Onsager's bound for 75 ions in an anisotropic harmonic trap

75 classical point ions move in three dimensions: 50 of kind A (charge q = 1) and 25 of kind B (charge q = 3). A pair at distance r has the energy qq′/r, and the trap gives each particle q(x² + 4y² + 4z²)/2. Enclose the lowest energy E₀.

Bounds are rounded outwards (lower ones down, upper ones up), and the balanced spring constants down. Gaps come from the printed bounds.

Onsager's idea is to smear each charge over a ball of radius a. By Newton's theorem that can only lower the repulsions, and it adds the self-energy 3q²/(5a). The result is a charged fluid, whose energy is convex in its density, so it can't lie below the fluid's equilibrium.

The fluid. A uniform ellipsoid with charge Q = 125 cancels the trap if its semi-axes have the product 3Q/9 = 125/3 and its depolarizing factors are 1/9, 4/9 and 4/9. The semi-axes X, Y, Z = 7.1258, 2.41812, 2.41812 balance spring constants of 0.99999, 3.99999, 3.99999, just below the true ones, which keeps the bound valid. Its energy is 0.9Q² R_F(X², Y², Z²) = 14062.5 × 0.2601477 ≈ 3658.327, with Carlson's elliptic integral.

Smearing also raises a particle's trap energy by (9/10)qa². The two costs are least at a³ = (1/3)q, when the ball has the fluid's density, and then total 0.9q²/a. The table uses the unrounded a.
kind | a | cost each | cost in all
A | 0.6934 | 1.29802 | 64.901
B | 1 | 8.1 | 202.500
Subtracting 267.401 gives E₀ ≥ 3390.92.

The best of 300 numerical descents gives 3390.92 ≤ E₀ ≤ 3394.48. Smearing adds 19.81 to each of its second moments Σqx², which the table compares with the fluid's.
axis | fluid's edge | farthest particle | fluid's moment | crystal's | smeared crystal's
x | 7.13 | 6.23 | 1269 | 1248 | 1268
y | 2.42 | 1.94 | 146.2 | 127.3 | 147.1
z | 2.42 | 1.95 | 146.2 | 126.5 | 146.3

Overlapping balls account for 13.3% of the gap (uncertified, from unrounded values): 70 AA pairs within 1.39, the closest at 1.07 (1.6%); 160 AB pairs within 1.69, the closest at 1.32 (8.5%) and 38 BB pairs within 2.00, the closest at 1.64 (3.2%). The rest is the smeared crystal's energy above the fluid's. Relative to the correlation energy, 263.8, by which the crystal undercuts the 3658.327 of the fluid, the gap is 1.3%. Other shapes, each at its best size, do no better:
smearing | lower bound | gap
hollow spheres | 3377.5 | 6.4%
Gaussian clouds | 3381.8 | 4.8%
balls of one radius, 0.902 | 3383.8 | 4.0%

By the virial theorem the trap holds a third of E₀, so in any ground state its energy is between 1130.30 and 1131.50.